Proving the ground-state spin of the complete graph on 5 sites as a site energy varies

The five sites have one orbital each, and the 10 bonds are 1–2–3–4–5, 1–3, 1–4, 1–5, 2–4, 2–5 and 3–5. The Hamiltonian is H = −t Σ hᵢⱼ + U Σ nᵢ↑nᵢ↓, where hᵢⱼ = Σσ (c†ᵢσ cⱼσ + h.c.) hops along a bond. Here t = 1 and U = 8, so energies are in units of t.

Let H(λ) be this Hamiltonian with the energy of sites 1 and 2 lowered by λ. E(S) is the finite model's lowest energy with four electrons and total spin S. Which spin is lowest at each point of 2 ≤ λ ≤ 6?

Lower bounds are rounded down (after a tiny safety margin that can shift even round values), intervals where the spin is proved are rounded inwards, and those that contain a crossing outwards. Percentages come from the printed intervals.

Values on a grid prove nothing in between, but each E is a minimum of functions linear in λ, and so is concave. It therefore lies above the chord through any two lower bounds, between their points, and below the straight line ⟨H(λ)⟩ of any one trial state, whose slope is that state's occupation of the shifted sites, with a minus sign. The lower bounds below come from verified Cholesky factorizations (the numbers of multiplets are 50 for S = 0 and 45 for S = 1; 0.07 s in all), and the lines from the lowest state at each point, rounded upwards.

λ | E(0) ≥ | line above E(0) | E(1) ≥ | line above E(1) | other spins ≥
2 | −7.7131 | −3.6115 − 2.0507λ | −7.5954 | −3.3838 − 2.1057λ | −5.0001
3.8 | −11.4459 | −3.45 − 2.1041λ | −11.4394 | −3.1868 − 2.1717λ | −8.6001
4 | −11.8677 | −3.413 − 2.1136λ | −11.8747 | −3.1479 − 2.1816λ | −9.0001
5 | −14.0122 | −3.1007 − 2.1822λ | −14.0850 | −2.8752 − 2.2419λ | −11.0001
6 | −16.2523 | −2.3817 − 2.3117λ | −16.3652 | −2.4345 − 2.3217λ | −13.0001

The lines above E(0) from λ = 2 and 3.8 meet at λ ≈ 3.02434, at a height of −9.8135. The nearest rival chord, under E(1), is at −9.7829 there and clears both ends too, so S = 0 on that whole interval. Between λ = 3.8 and 4, the chord under E(1) minus the line −3.45 − 2.1041λ above E(0) goes from 0.00618 to −0.0083, which gives S = 0 from 3.8 up to 3.885. Between λ = 4 and 3.8, the chord under E(0) minus the line −3.1479 − 2.1816λ above E(1) goes from 0.0066 to −0.00792, which gives S = 1 from 4 down to 3.910. The points were chosen one at a time, each near the middle of a long stretch that was still open. Using every interval's chords and the lines from its two ends, they decide this much:

point added | proved | share of the range left open
2 and 6 | S = 0 on (2, 2.82); S = 1 on (5.4, 6) | 65%
4 | S = 0 on (2, 3.71); S = 1 on (3.94, 4.61) and (5.14, 6) | 19%
5 | S = 0 on (2, 3.71); S = 1 on (3.94, 6) | 5.8%
3.8 | S = 0 on (2, 3.885); S = 1 on (3.906, 6) | 0.53%

The singlet and the triplet cross somewhere in 3.885 ≤ λ ≤ 3.906. At λ = 3.8 their lines' slopes are −2.1041 and −2.1717, so raising λ favours the triplet.